Two protons and two neutrons in the 0d5/2 shell with a Gaussian force: bounds on the lowest I = 2, T = 0 level

Two protons and two neutrons occupy one j = 5/2 orbit, a finite basis of 12 states, as in the simplest model of ²⁰Ne on a ¹⁶O core. In MeV,
H = −2 n₀ − 0.75 n₁ − 0.77 n₂ − 1.85 n₃ + 0.61 n₄ − 4.22 n₅,
where n_J counts the pairs of angular momentum J = 0, …, 5 (isospin 1 for even J, 0 for odd). The pair energies come, scaled and rounded, from an attraction ∝ exp(−r²/μ²) in even partial waves, and a repulsion half as strong in odd ones, with μ = 2 in units of the oscillator length. Bound E, the lowest of the three levels with total spin I = 2 and isospin T = 0.

Bounds are rounded outwards (lower ones down, upper ones up). Gaps and percentages come from the printed numbers.

⟨H⟩ depends only on the mean n_J ≥ 0, so minimizing it under any conditions that every state obeys bounds E from below. There are 4·3/2 = 6 pairs, so E ≥ 6·(−4.22) = −25.32. Written as a sum over pairs, T² fixes Y = n₀ + n₂ + n₄ at T(T + 1)/2 + 3·4·2/8 = 3. Likewise I² fixes X = 2 n₁ + 6 n₂ + 12 n₃ + 20 n₄ + 30 n₅ at I(I + 1) + 4·2·j(j + 1) = 6 + 70 = 76. These sum rules give −16.93, at n₀ = 3, n₁ = 1/2 and n₅ = 5/2.

The square of the rank-k multipole operator (k = 2, …, 5) can't be negative. Recoupled into pairs, it is G_k = 4 + 2 Σ R_k(J) n_J ≥ 0, with R_k(J) = −6(−1)^J{5/2 5/2 J; 5/2 5/2 k} (a 6j symbol). The isovector one (k ≥ 1) is G′_k = 12 + 2 (Σ_(J even) − 3 Σ_(J odd)) R_k(J) n_J ≥ 0. The SO(5) quasi-spin Casimir gives n₀ = [(4 − v)(14 − v)/4 + t(t + 1)]/6 at seniority v and reduced isospin t. State counting allows (v, t) = (2, 1) and (4, 0), with n₀ = 4/3 and 0, so n₀ ≤ 4/3.

Of these 10 inequalities the minimum violates four. Each step imposes the violated one that raises the bound most.
1. Imposing n₀ ≤ 4/3 gives E ≥ −13.64, at n₀ = 4/3, n₁ = 6/7, n₂ = 5/3 and n₅ = 15/7. In its place, G₅ (which was −1.3) would give −15.35, G′₁ (which was −2.1) would give −15.79 and G₃ (which was −1.7) would give −16.23.
Now all 10 hold. The linear program's multipliers give a certificate, in which no term after the first is negative in this sector. Using Σ n_J = 6,
H = −1909/140 + (39/280) n₃ + (623/200) n₄ + (2763/1400) (4/3 − n₀) + (333/700) (Y − 3) − (347/2800) (X − 76) ≥ −1909/140.
Leaving out one group at a time, the linear program falls to −15.35 without seniority, and can spare the G′_k, the even-rank G_k or the odd-rank G_k.

Trial states in this sector bound E from above. One of greatest G₂, with n_J ≈ 1.20, 0.82, 1.68, 0.19, 0.12, 1.99, gives E ≤ −12.98. The best I = 2, T = 0 vector in 24 determinants (7 ms), with n_J ≈ 1.27, 0.71, 1.64, 0.32, 0.09, 1.97, gives E ≤ −13.18. The best vector's excess of 0.46 MeV over −13.64 comes from the certificate's terms (multiplier times value in the unrounded state), led by (623/200)·0.0907 for n₄ (61%), (2763/1400)·0.0649 for (4/3 − n₀) (28%) and (39/280)·0.321 for n₃ (10%). The other 1% is rounding.

For O of the form a†a†a† (T1) or a†a†a (T2), the three-body terms of O†O + OO† ≥ 0 cancel, which leaves 25 matrix conditions on the n_J, of size ≤ 6. Step 1 violates one, namely T2 at rank 3/2 and isospin 3/2. That one implies 32 n₀ + 131 n₁ + 30 n₂ + 140 n₃ + 73 n₄ − 109 n₅ ≥ 0, where step 1 has −29, and this cut alone gives −13.60. With all 25, a minimum (uncertified) has n_J ≈ 1.33, 0.51, 1.67, 0.54, 0.001, 1.95.
conditions | E ≥ | gap | time
sum rules | −16.93 | 87% | <1 ms
linear program | −13.64 | 11% | <1 ms
+ T1 | −13.64 | 11% | 10 ms
+ T2 | −13.56 | 8.8% | 40 ms
Gaps to the upper bound are shares of the 4.31 MeV of binding below −8.87, the mean energy of all T = 0 states. So −13.56 ≤ E ≤ −13.18 MeV, with the lower bound from the T2 row, whose own certificate isn't printed.

Nearby spins have these numbers of levels, two lower bounds and upper bound.
I | levels | linear program | + T1, T2 | E ≤
0 | 2 | −14.85 | −14.25 | −14.10
2 | 3 | −13.64 | −13.56 | −13.18
3 | 1 | −11.75 | −11.70 | −6.86
4 | 3 | −14.26 | −12.95 | −11.99
5 | 1 | −12.98 | −11.62 | −9.12
6 | 2 | −12.47 | −11.10 | −10.69
8 | 1 | −11.18 | −9.78 | −9.77
The lowest T = 0 level lies at or below −14.10. Run on all 7 possible spins, the linear program leaves I = 0 or 4 for it, the least bound among the rest being −13.64 at I = 2. Adding T1 and T2 proves that I = 0, the least bound among the rest being −13.56 at I = 2.